The total spin of the ground state of a Heisenberg magnet on a graph of nine sites and eleven bonds

Site i has spin sᵢ and spin vector Sᵢ (ħ = 1). How large can the total spin of a ground state be, and how much does a larger spin cost?
  (a) H = S₁·S₂ + S₂·S₃ + S₂·S₄ + S₂·S₅ + S₃·S₆ + S₄·S₆ + S₅·S₆ + S₅·S₇ + S₅·S₈ + S₆·S₉ + S₇·S₈, with spin 1/2 on sites 1, 5 and 9; 1 on sites 2, 3, 4, 6, 7 and 8
  (b) H = S₁·S₂ + S₂·S₃ + S₂·S₄ + S₂·S₅ + S₃·S₆ + S₄·S₆ + S₅·S₆ + S₅·S₇ + S₅·S₈ + S₆·S₉ + S₇·S₈, with all spins 1/2

Bounds are rounded outwards (lower ones down, upper ones up). Percentages come from the rounded numbers as printed.

(a) First take the state with
  S₃ + S₄ + S₅ + S₉ (spin 3) and S₂ + S₆ (spin 2) coupled to spin 1 up, with scalar product −8 and ⟨S₂ᶻ⟩ = ⟨S₆ᶻ⟩ = −1/2, ⟨S₃ᶻ⟩ = ⟨S₄ᶻ⟩ = 2/3, ⟨S₅ᶻ⟩ = ⟨S₉ᶻ⟩ = 1/3
  the singlet S₇·S₈ = −2
  S₁ᶻ = 1/2
In a group of sites at its largest spin p, Sᵢ acts as sᵢ/p times the group's spin, and an inner bond gives sᵢsⱼ. The moments follow from a rule: if spins p and q are coupled to total spin S with Sᶻ = S, the first has the mean z component [S(S+1) + p(p+1) − q(q+1)]/(2S + 2). A bond between separate factors of the state gives ⟨Sᵢᶻ⟩⟨Sⱼᶻ⟩. This gives ⟨H⟩ = (1/2)·(−1/2) − 4/3 − 4/3 − 2/3 − 4/3 − 4/3 − 2/3 − 2/3 − 2 = −115/12 ≤ −9.5833.

If the spins of two groups of sites add up to p ≥ q, the scalar product of their spin vectors is at least −q(p + 1). Over all pairs of a group with total spin S, Σ Sᵢ·Sⱼ = [S(S+1) − Σ sᵢ(sᵢ+1)]/2. Two groups of sites whose spins add up to p and q have, at total spin S, a scalar product of at least [S(S+1) − p(p+1) − q(q+1)]/2. When a block's field μ equals one of its allowed values of S, S(S+1)/2 − μS is least there. A multiplet of spin 7/2 or more has a member with Σᵢ Sᵢᶻ ≥ 7/2. On it, write H as the sum of the left sides in
  (1/2)(−S₁ᶻ) ≥ −1/4
  (1/2)(−S₉ᶻ) ≥ −1/4
  (1/2)[S₂·(S₁ + S₃) − (3/2)(S₁ + S₂ + S₃)ᶻ] ≥ (1/2)[(15/4 − 2 − 15/4)/2 − 9/4] = −13/8
  (1/2)[S₂·(S₁ + S₄) − (3/2)(S₁ + S₂ + S₄)ᶻ] ≥ −13/8
  S₅·(S₂ + S₆) ≥ −(1/2)·3 = −3/2
  (1/2)[S₆·(S₃ + S₉) − (3/2)(S₃ + S₆ + S₉)ᶻ] ≥ −13/8
  (1/2)[S₆·(S₄ + S₉) − (3/2)(S₄ + S₆ + S₉)ᶻ] ≥ −13/8
  (1/2)[(S₂ + S₆)·(S₃ + S₄) − (S₂ + S₃ + S₄ + S₆)ᶻ] ≥ (1/2)[(2 − 2·6)/2 − 1] = −3
  (1/2)[S₅·S₇ + S₅·S₈ + S₇·S₈ − (3/2)(S₅ + S₇ + S₈)ᶻ] ≥ (1/2)[(15/4 − 3/4 − 2·2)/2 − 9/4] = −11/8
  (1/2)[S₅·S₇ + S₅·S₈ + S₇·S₈ − (5/2)(S₅ + S₇ + S₈)ᶻ] ≥ (1/2)[(35/4 − 3/4 − 2·2)/2 − 25/4] = −17/8
  2Σᵢ Sᵢᶻ ≥ 7
The shared terms add up: −1/2 − (1/2)·(3/2) − (1/2)·(3/2) + 2 = 0 for S₁ᶻ, S₉ᶻ; 1/2 + 1/2 = 1 for S₁·S₂, S₂·S₃, S₂·S₄, S₃·S₆, S₆·S₉, S₄·S₆, S₅·S₇, S₅·S₈, S₇·S₈; −(1/2)·(3/2) − (1/2)·(3/2) − 1/2 + 2 = 0 for S₂ᶻ, S₃ᶻ, S₄ᶻ, S₆ᶻ; −(1/2)·(3/2) − (1/2)·(5/2) + 2 = 0 for S₅ᶻ, S₇ᶻ, S₈ᶻ. So its energy is at least −8.

Every ground state therefore has spin at most 5/2, and reaching spin 7/2 costs at least −8 + 115/12 = 19/12 ≥ 1.5833. Numerically (uncertified) the two energies are −9.924 and −6.672, so that is 49% of the true cost.

(b) First take the state with
  S₁ + S₃ + S₄ + S₅ + S₉ (spin 5/2) and S₂ + S₆ (spin 1) coupled to spin 3/2 up, with scalar product −7/2 and ⟨S₁ᶻ⟩ = ⟨S₃ᶻ⟩ = ⟨S₄ᶻ⟩ = ⟨S₅ᶻ⟩ = ⟨S₉ᶻ⟩ = 21/50, ⟨S₂ᶻ⟩ = ⟨S₆ᶻ⟩ = −3/10
  the singlet S₇·S₈ = −3/4
This gives ⟨H⟩ = −7/20 − 7/20 − 7/20 − 7/20 − 7/20 − 7/20 − 7/20 − 7/20 − 3/4 = −3.55.

A multiplet of spin 5/2 or more has a member with Σᵢ Sᵢᶻ ≥ 5/2. On it, write H as the sum of the left sides in
  (1/2)[S₂·(S₁ + S₃) − (3/2)(S₁ + S₂ + S₃)ᶻ] ≥ (1/2)[(15/4 − 3/4 − 2)/2 − 9/4] = −7/8
  (1/2)[S₂·(S₁ + S₄) − (3/2)(S₁ + S₂ + S₄)ᶻ] ≥ −7/8
  (1/2)S₅·(S₂ + S₆) ≥ −(1/2)·(1/2)·2 = −1/2
  (1/2)[S₆·(S₃ + S₉) − (3/2)(S₃ + S₆ + S₉)ᶻ] ≥ −7/8
  (1/2)[S₆·(S₄ + S₉) − (3/2)(S₄ + S₆ + S₉)ᶻ] ≥ −7/8
  (1/2)(S₂ + S₆)·(S₃ + S₄ + S₅) ≥ −(1/2)·1·(5/2) = −5/4
  S₅·S₇ + S₅·S₈ + S₇·S₈ − (3/2)(S₅ + S₇ + S₈)ᶻ ≥ (15/4 − 3·(3/4))/2 − 9/4 = −3/2
  (3/2)Σᵢ Sᵢᶻ ≥ 15/4
Here 1/2 + 1/2 = 1 for S₁·S₂, S₂·S₃, S₂·S₄, S₂·S₅, S₅·S₆, S₃·S₆, S₆·S₉, S₄·S₆; −(1/2)·(3/2) − (1/2)·(3/2) + 3/2 = 0 for S₂ᶻ, S₁ᶻ, S₃ᶻ, S₄ᶻ, S₆ᶻ, S₉ᶻ; −1·(3/2) + 3/2 = 0 for S₅ᶻ, S₇ᶻ, S₈ᶻ. So its energy is at least −3.

Every ground state therefore has spin at most 3/2, and reaching spin 5/2 costs at least −3 + 71/20 = 0.55. Numerically the two energies are −3.717 and −2.476, so that is 44% of the true cost.